Two-electron density-matrix bounds for singlet isocyanocarbene (HCNC), (4e, 4o)

The model geometry, chosen for the singlet, is planar Cs, with these bond lengths in Å: C1–N 1.31; C2–N 1.20; C1–H 1.08. Angles: C1–N–C2 180°, H–C1–N 112°. H is the Coulomb Hamiltonian of 4 electrons in the 4 natural orbitals of a ¹A′ CASSCF/def2-SVP solution, with 8 inner orbitals (8 a′) kept full. This finite model is defined by its integrals in double precision, and its lower bounds say nothing about the continuum.

Orbitals (Cs labels; main atomic weights):
1 (a″): π(C–N); N 2p 70%, C2 2p 21%
2 (a′): on C1; C1 2p 50%, C1 2s 44%
3 (a″): C1 2pπ
4 (a″): π*(C2–N); C2 2p 63%, N 2p 23%, non-valence 12%

The determinant Φ with occupations |2200⟩ lies at −130.4982 hartree. E is H's lowest singlet eigenvalue, in millihartree (mEh) from there, and −E will be called the correlation energy. How closely does each positivity condition bound E, and what does it forbid?

Energy bounds are rounded outwards (lower ones down, upper ones up). The gaps and percentages that follow come from the printed numbers, and are rounded up where marked ≤ and down where marked ≥.

⟨H⟩ is linear in the one- and two-electron density matrices (the moments), so its minimum under conditions that every state obeys is a lower bound, here certified in interval arithmetic. The minimizing moments are called the optimum. With annihilators a, occupations n = a†a and their total N, ⟨B†B⟩ ≥ 0 for any linear combination B of monomials aa (D), a†a† (Q) or a†a (G). For aaa (T1) or a†aa (T2), the three-electron terms cancel in ⟨B†B + BB†⟩ ≥ 0. The moments are spin-invariant, and obey the sum rules ⟨X(N − 4)⟩ = ⟨XS_z⟩ = 0 for X = 1 or a†a. So the 4 electrons form 3 singlet and 3 triplet pairs, as do the 4 holes. The 53 distinct moments fill blocks of these sizes.
operators | A′ | A″
D, Q, spin 0 | 7 | 3
D, Q, spin 1 | 3 | 3
G, spin 0 | 10 | 6
G, spin 1 | 10 | 6
T1, spin 1/2 | 9 | 11
T1, spin 3/2 | 3 | 1
T2, spin 1/2 | 28 | 36
T2, spin 3/2 | 12 | 12

H couples Φ by V = 93 mEh to a function with occupations |2020⟩ that lies Δ = 487 above it, so those two alone reach about Δ/2 − √(V² + Δ²/4) = −17. Full CI (12 ¹A′ functions) gives a state Ψ with the leading weights |2200⟩ 0.9548, |2020⟩ 0.0326, |0202⟩ 0.0111, |0220⟩ 0.0010, |0022⟩ 0.0004 and occupations 1.975, 1.934, 0.068, 0.023. Ψ proves E ≤ −33.2176 and is numerically exact, so a lower bound's gap to that is its own slack. Among cheaper upper bounds, CISD (9 functions) gives −32.38 and CISDT (11 functions) gives −32.51.

In the ladder, Pauli caps each spin orbital at one electron. An eigenvalue is the least value of a condition's mean square over B with coefficients of norm 1, and the last column has those below −10⁻⁵ of the next two conditions, at each optimum.
conditions | E ≥ | gap | gap over −E | seconds | eigenvalues
D | −614 | 580.7824 | 1748% | 0.03 | Q −1.0, G −2.0
D+Pauli | −614 | 580.7824 | 1748% | 0.03 | Q −1.0, G −2.0
DQ | −39.76 | 6.5424 | 20% | 0.04 | G −0.021, T1 −0.027
DG | −37.53 | 4.3124 | 13% | 0.05 | Q −0.020, T1 −0.023
DQG | −34.970 | 1.7524 | 5.3% | 0.06 | T1 −0.0072, T2 −0.013
DQG+T1 | −33.2205 | 0.0029 | 0.0087% | 0.09 | T2 −0.00006
DQG+T2 | −33.2178 | 0.0002 | ≤ 0.00061% | 0.2 | –
DQG+T1+T2 | −33.2178 | 0.0002 | ≤ 0.00061% | 0.2 | –

The D+Pauli optimum violates Q, for example on orbital 2 [on C1]. For B = a†₂↑a†₂↓, B†B = (1−n₂↑)(1−n₂↓) = 1 − n₂↑ − n₂↓ + n₂↑n₂↓ has the mean 0.033 in Ψ, but −1.000 in that optimum. In all, Q closes 99% of the D+Pauli gap. Imposing this inequality alone gives E ≥ −372, or 42% of the gain from Q.

The DQ optimum violates G, for example on orbital 1 [π(C–N)]. For B = a†₁↑a₁↓, B†B = (1−n₁↑)n₁↓ = n₁↓ − n₁↑n₁↓ has the rounded mean 0.000 in Ψ, but −0.007 in that optimum. In all, G closes 73% of the DQ gap. Imposing this inequality alone gives E ≥ −38.34, or 30% of the gain from G.

The DG optimum violates Q, for example on orbitals 1 [π(C–N)], 2 [on C1] and 3 [C1 2pπ]. Take B₁ = a†₃↑a†₃↓, B₂ = a†₂↑a†₂↓ and B₃ = a†₁↑a†₁↓.
rounded mean of | Ψ | DG
B₁†B₁ = (1−n₃↑)(1−n₃↓) = 1 − n₃↑ − n₃↓ + n₃↑n₃↓ | 0.966 | 0.957
B₂†B₂ = (1−n₂↑)(1−n₂↓) = 1 − n₂↑ − n₂↓ + n₂↑n₂↓ | 0.033 | 0.034
B₃†B₃ = (1−n₁↑)(1−n₁↓) = 1 − n₁↑ − n₁↓ + n₁↑n₁↓ | 0.013 | 0.011
B₁†B₂ = a₃↓a₃↑a†₂↑a†₂↓ = a†₂↑a†₂↓a₃↓a₃↑ | −0.179 | −0.184
B₁†B₃ = a₃↓a₃↑a†₁↑a†₁↓ = a†₁↑a†₁↓a₃↓a₃↑ | −0.031 | −0.083
B₂†B₃ = a₂↓a₂↑a†₁↑a†₁↓ = a†₁↑a†₁↓a₂↓a₂↑ | 0.006 | 0.000
For B = B₁ + 3B₂ + 3B₃, the last column gives ⟨B†B⟩ = 0.957 + 9×0.034 + 9×0.011 − 6×0.184 − 6×0.083 + 18×0.000 = −0.240, against 0.228 in Ψ. In all, Q closes 59% of the DG gap. Imposing this 3×3 block alone gives E ≥ −36.97, or 22% of the gain from Q. All of Q on these 3 orbitals gives E ≥ −36.70, or 32% of that gain.

The DQG optimum violates T1, for example on orbitals 1 [π(C–N)], 2 [on C1] and 3 [C1 2pπ]. Take B₁ = a₂↓a₂↑a₁↑ and B₂ = a₃↓a₃↑a₁↑ (braces are anticommutators).
rounded mean of | Ψ | DQG
{B₁†, B₁} = n₁↑n₂↑n₂↓ + (1−n₁↑)(1−n₂↑)(1−n₂↓) = 1 − n₁↑ − n₂↑ − n₂↓ + n₁↑n₂↑ + n₁↑n₂↓ + n₂↑n₂↓ | 0.955 | 0.967
{B₂†, B₂} = n₁↑n₃↑n₃↓ + (1−n₁↑)(1−n₃↑)(1−n₃↓) | 0.044 | 0.030
{B₁†, B₂} = [n₁↑ + (1−n₁↑)]a†₂↑a†₂↓a₃↓a₃↑ = a†₂↑a†₂↓a₃↓a₃↑ | −0.179 | −0.181
In the last column the cross term's size exceeds the Cauchy–Schwarz limit √(0.967×0.030) = 0.170. For B = B₁ + 5B₂, ⟨B†B + BB†⟩ = 0.967 + 25×0.030 − 10×0.181 = −0.093, against 0.265 in Ψ. In all, T1 closes 99.8% of the DQG gap. Imposing this 2×2 block alone gives E ≥ −34.876, or 5.4% of the gain from T1. All of T1 on these 3 orbitals gives E ≥ −33.593, or 79% of that gain.

The DQG optimum violates T2, for example on orbitals 1 [π(C–N)], 2 [on C1] and 3 [C1 2pπ]. Take B₁ = a†₃↓a₂↑a₁↓ and B₂ = a†₂↓a₃↑a₁↓.
rounded mean of | Ψ | DQG
{B₁†, B₁} = n₁↓n₂↑(1−n₃↓) + (1−n₁↓)(1−n₂↑)n₃↓ = n₃↓ + n₁↓n₂↑ − n₁↓n₃↓ − n₂↑n₃↓ | 0.955 | 0.968
{B₂†, B₂} = n₁↓(1−n₂↓)n₃↑ + (1−n₁↓)n₂↓(1−n₃↑) | 0.044 | 0.030
{B₁†, B₂} = −[n₁↓ + (1−n₁↓)]a†₂↑a†₂↓a₃↓a₃↑ = −a†₂↑a†₂↓a₃↓a₃↑ | 0.179 | 0.181
In the last column the cross term's size exceeds the Cauchy–Schwarz limit √(0.968×0.030) = 0.170. For B = B₁ − 5B₂, ⟨B†B + BB†⟩ = 0.968 + 25×0.030 − 10×0.181 = −0.092, against 0.265 in Ψ. In all, T2 closes 99.99% of the DQG gap. Imposing this 2×2 block alone gives E ≥ −34.875, or 5.4% of the gain from T2. All of T2 on these 3 orbitals gives E ≥ −33.3833, or 91% of that gain.

T2 closes 93% of the DQG+T1 gap. Its eigenvalue −0.00006 at that optimum belongs to B = 0.63 n₃↑a₂↑ + 0.62 n₃↓a₂↑ − 0.24 a†₂↓a₃↓a₃↑ + 0.22 a†₄↓a₃↓a₂↑ − 0.21 a†₂↓a₁↓a₁↑ + …

The optima's moments, here and above, are uncertified. In this selection, n with no arrow counts both spins.
rounded mean of | Ψ | DQG+T1+T2 | DQG+T1 | DQG | DQ
n₁ | 1.975 | 1.975 | 1.975 | 1.971 | 1.969
n₂ | 1.934 | 1.934 | 1.934 | 1.929 | 1.926
n₃ | 0.068 | 0.068 | 0.068 | 0.073 | 0.073
n₄ | 0.023 | 0.023 | 0.023 | 0.028 | 0.032
a†₃↑a†₃↓a₂↓a₂↑ | −0.179 | −0.179 | −0.179 | −0.181 | −0.194
a†₄↑a†₄↓a₁↓a₁↑ | −0.106 | −0.106 | −0.106 | −0.111 | −0.134
a†₃↑a†₃↓a₁↓a₁↑ | −0.031 | −0.031 | −0.031 | −0.045 | −0.065

So −33.2178 ≤ E ≤ −33.2176. CISD provably holds at least 32.38/34.970 ≥ 92.5% of the correlation energy by DQG, and 32.38/33.2178 ≥ 97.4% by DQG+T1+T2.